Is there a bond in the 5fδ state of NH⁷⁺?

An electron in ℝ³ has H = −½Δ − 7/r_A − 1/r_B in atomic units, with A and B fixed R apart. In ξ = (r_A+r_B)/R and η = (r_B−r_A)/R, the level that becomes 5f in the united atom, 5fδ, has axial angular momentum m = 2, one node in ξ and one node in η. With its energy E(R), does W = E + 7/R have a well, or dip under its limit at infinite R?

Bounds are rounded outwards (lower ones down, upper ones up), with distances after "good to" rounded up. The percentage and the limit on t come from the printed numbers, and are rounded down.

4dδ and 5fδ never cross, so at large R they end at −49/32 (n = 4 on A) and −49/50 (n = 5 on A), 5fδ with parabolic numbers n₁ = 1, n₂ = 1. There W ≈ −49/50 + 6/R + 300/(49R³) (uncertified), which repels at long range through the charges 1 and 6 of the fragments.

With E = −2p²/R², 2r_Ar_B(H−E) is the sum of X = −∂(ξ²−1)∂ + 4/(ξ²−1) + p²(ξ²−1) − 8Rξ on ξ > 1 and Y = −∂(1−η²)∂ + 4/(1−η²) + p²(1−η²) − 6Rη on |η| < 1. X's second eigenvalue α and Y's second β grow with p and cancel at the level, so 5fδ lies above a trial energy exactly when α + β > 0 there. On Laguerre and Legendre series, X and Y are diagonal plus a sum of squares. Dropping the squares beyond a cut gives exact floors under α and β, and zeroing the coefficients beyond it gives ceilings. At R = 47.9, cuts at N Laguerre and L Legendre terms give:
N | L | W ≥ | W ≤ | above −49/50?
3 | 13 | −1.552 | −0.694 | undecided
3 | 15 | −1.106 | −0.769 | undecided
3 | 17 | −1.028 | −0.817 | undecided
3 | 19 | −0.931 | −0.842 | yes
3 | 21 | −0.871 | −0.851 | yes
3 | 24 | −0.856 | −0.854 | yes

By the virial theorem the product RE falls as R grows, with slope −⟨−½Δ⟩. So a floor under E at R keeps W ≥ −49/50 inwards as far as (RE + 7)/(−49/50). From R = 60:
E(60) ≥ −0.997, so RW ≥ 60×(−0.997) + 7 = −52.82, good to 53.9.
E(53.9) ≥ −0.999, so RW ≥ 53.9×(−0.999) + 7 = −46.8461, good to 47.9.
E(47.9) ≥ −1.01, so RW ≥ 47.9×(−1.01) + 7 = −41.379, good to 42.3.
E(42.3) ≥ −1.01, so RW ≥ 42.3×(−1.01) + 7 = −35.723, good to 36.5.
E(36.5) ≥ −1.01, so RW ≥ 36.5×(−1.01) + 7 = −29.865, good to 30.5.
E(30.5) ≥ −1.02, so RW ≥ 30.5×(−1.02) + 7 = −24.11, good to 24.7.
E(24.7) ≥ −1.03, so RW ≥ 24.7×(−1.03) + 7 = −18.441, good to 18.9.
E(18.9) ≥ −1.04, so RW ≥ 18.9×(−1.04) + 7 = −12.656, good to 13.
E(13) ≥ −1.06, so RW ≥ 13×(−1.06) + 7 = −6.78, good to 7.
E(7) ≥ −1.11, so RW ≥ 7×(−1.11) + 7 = −0.77, good to 0.8.
E(0.8) ≥ −1.28, so RW ≥ 0.8×(−1.28) + 7 = 5.976, which isn't negative.
These 11 steps (80 ms) prove W ≥ −49/50 for all R ≤ 60. They exclude neither a well above −49/50 nor one beyond 60. The 6/R alone would allow steps of 6/(49/50) ≈ 6.12; the first is 6.1, and the shortest but the last 5.6.

At R = 47.9, E ≤ −1.0008 lies at least 0.0208 under −49/50, which is at least 14.2% of the repulsion 7/47.9. Multiplying both charges by t and dividing R by t multiplies E by t² and the repulsion by t³, so 5fδ would dip under its limit for t < 0.142.